Second-order bounds on the spatial extent of isodiazene

Isodiazene, H₂NN, is planar (yz), with N–N′ in that order along the twofold axis z. It has N–H = 1.06 Å, N–N′ = 1.21 Å and ∠HNN′ = 125°. Ĥ is the Coulomb Hamiltonian of 10 electrons (6 more are frozen) in 9 orbitals: 4a₁² 1b₂² 5a₁² 1b₁² 2b₂² of Hartree–Fock (RHF) in cc-pVDZ, and the 4 virtual combinations closest to the STO-3G space. Its rounded integrals define a finite-basis problem, not the continuum one. Energies are in Eh, with totals counted from E(RHF) = −109.974 Eh. The Fock levels are 4a₁ −0.936 (52% on N), 1b₂ −0.730 (56% on N), 5a₁ −0.573 (83% on N′), 1b₁ −0.537 (75% on N), 2b₂ −0.346 (82% on N′), 2b₁ 0.255 (75% on N′), 6a₁ 0.460 (61% on H), 3b₂ 0.574 (52% on H) and 7a₁ 0.903 (52% on N′). Percentages are uncertified weights of orbitals on sets of like atoms and, below, of vectors in excitations i → a of the RHF determinant (only the largest are listed).

ψ is the lowest of 1408 ¹A₁ states (in C₂v), and A is the spatial extent, Σr² over the 10 active electrons, about the centre of nuclear charge (in a₀²). Operators are projected on these states. Enclose ⟨A⟩ in ψ with a width quadratic in the error of the trial states φ: configuration interaction truncated by excitation rank. A sharp floor under the second level may be used. Bounds are rounded outwards. Widths are taken from the printed bounds; other table entries, intermediate steps and diagnostics use unrounded values.

As exceptions, shares of the width and ratios quoted in the text come from the printed numbers. The bound s on the sine of φ's angle to ψ is rounded up.

The one-electron matrix of A has the rounded eigenvalues 1.98, 2.27, 3.09, 3.2, 4.17, 4.63, 6.39, 9.67, 9.8. Filling the unrounded ones from either end with 5 pairs gives A₋ = 29.4 ≤ A ≤ A₊ = 69.4. The second ¹A₁ level (89% 2b₂² → 2b₁²), rounded down, is β = 0.215. A verified Cholesky factorization of Ĥ − β plus a rank-one term proves that only ψ lies below it (this step needs the whole matrix, and is not timed below). Let E and a be the means in φ, r = (Ĥ − E)φ, σ = ‖r‖ and f = (A − a)φ. By Temple and Eckart, the sine of φ's angle to ψ is at most s = σ/√(σ² + (β − E)²).

For x ⊥ φ, subtracting [Ĥ, |x⟩⟨φ| − |φ⟩⟨x|] from A leaves ⟨A⟩ unchanged since ψ is an eigenstate (the hypervirial theorem). In φ, the mean becomes a′ = a − 2⟨r, x⟩ and the spread ρ = ‖f − Kx‖, where K is Ĥ − E projected off φ. Splitting ψ along and across φ then puts ⟨A⟩ between a′ ∓ 2sρ + s²(A∓ − a′ ∓ 2σ‖x‖), and solving Kx ≈ f removes the term linear in s.

CISDTQ5 has E = −0.1009 and σ = 0.01529, so s = 0.01529/√(0.01529² + 0.3159²) ≈ 0.0484. It has a = 48.699, ‖f‖ = 5.810 and ⟨r, f⟩ = −3.94×10⁻⁵. On f, K has mean 1.0478 and root mean square 1.0691, so the best multiple is x = (1.0478/1.0691²) f = 0.917 f, with ρ = 5.810×√(1 − (1.0478/1.0691)²) ≈ 1.15. With x minimizing ρ among m vectors f, Kf, …:
m | ms | ρ | ‖x‖ | a′ | 2sρ | lower | upper
0 | – | 5.81 | 0 | 48.699 | 0.562 | 48.0 | 49.4
1 | 5 | 1.15 | 5.33 | 48.699 | 0.112 | 48.54 | 48.86
2 | 10 | 0.697 | 5.69 | 48.699 | 0.0674 | 48.58 | 48.82
4 | 16 | 0.246 | 6.05 | 48.699 | 0.0238 | 48.62 | 48.78
8 | 24 | 0.0492 | 6.15 | 48.699 | 0.00476 | 48.64 | 48.76
16 | 34 | 0.00255 | 6.16 | 48.699 | 0.000246 | 48.653 | 48.749
32 | 52 | 4.38×10⁻⁷ | 6.16 | 48.699 | 4.23×10⁻⁸ | 48.653 | 48.748

At m = 8 the bounds are 48.699 − 0.00476 − 0.00234×(19.30 + 0.19) and 48.699 + 0.00476 + 0.00234×(20.70 + 0.19). The two terms in ρ are then 7.9% of the width, against 80% at m = 0. The last x is 35% 2b₂ → 3b₂, 28% 1b₂ → 3b₂ and 18% 4a₁ → 6a₁, and its largest contributions to a′ − a are 0.00011 (4a₁ 1b₂² 5a₁ 1b₁² → 2b₁² 6a₁ 3b₂² 7a₁), 7.6×10⁻⁵ (4a₁² 1b₂² 1b₁² → 2b₁² 6a₁² 3b₂²) and 5.5×10⁻⁵ (4a₁² 1b₂ 5a₁ 1b₁² → 2b₁² 6a₁² 3b₂ 7a₁).

Diagonalization gives 48.6991, from which these errors are counted. Each row uses the first m within 15% of its best width (before clipping to A's range), and the last column divides its width by 0.190, the distance from RHF's 48.509 to the uncertified true 48.699 (A₋ or A₊ marks a bound no better than that):
φ | dimension | σ | s | error of a | of the last a′ | width at m = 0 | m used | lower | upper | relative width
RHF | 1 | 0.419 | 0.890 | −0.19 | 0.077 | 40 | 2 | A₋ | A₊ | 210
CISD | 73 | 0.135 | 0.399 | −0.033 | −0.0020 | 17 | 4 | 45.0 | 52.6 | 40
CISDT | 289 | 0.115 | 0.347 | −0.020 | −0.0016 | 14 | 4 | 45.9 | 51.7 | 31
CISDTQ | 737 | 0.0246 | 0.0778 | −7.2×10⁻⁵ | −8.9×10⁻⁵ | 2.2 | 8 | 48.57 | 48.84 | 1.4
CISDTQ5 | 1144 | 0.0153 | 0.0484 | −0.00045 | −3.0×10⁻⁵ | 1.4 | 8 | 48.64 | 48.76 | 0.63
CISDTQ56 | 1357 | 0.00198 | 0.00627 | 8.6×10⁻⁶ | −4.7×10⁻⁷ | 0.16 | 16 | 48.6982 | 48.6999 | 0.0089

From CISD to CISDTQ56, s falls 64-fold, the plain width 110-fold and the corrected one 4500-fold. The RHF value, 48.50869, is first excluded by CISDTQ, and CISDTQ56 proves that correlation in this space raises ⟨A⟩ by 0.1895 to 0.1913 a₀². Of the uncertified shift, 0.190, changes of occupation (chiefly 1b₁ −0.053, 2b₂ −0.025, 2b₁ +0.067, 6a₁ +0.025 and 3b₂ +0.034) supply 0.068. The other 0.122 is off-diagonal, A_pq times the density matrix, with its largest terms from 2b₂–3b₂ (2×1.76×0.0775 ≈ 0.27), 1b₂–3b₂ (2×3.15×(−0.0226) ≈ −0.14) and 1b₁–2b₁ (2×0.457×0.0994 ≈ 0.091).

Changing N–N′ from 1.21 Å, with new orbitals, CISDTQ56 gives:
N–N′ | RHF | range | s | m | ρ | a′ | lower | upper
1.10 Å | 46.38 | [27.3, 66] | 0.0045 | 16 | 0.0012 | 46.62056 | 46.62017 | 46.62095
1.30 Å | 50.38 | [31.2, 72.3] | 0.0085 | 16 | 0.0026 | 50.4982 | 50.4968 | 50.4999
1.50 Å | 54.96 | [35.4, 79.4] | 0.017 | 16 | 0.0040 | 54.881 | 54.875 | 54.888

So ⟨A⟩ rises at each step from 1.10 Å to 1.50 Å.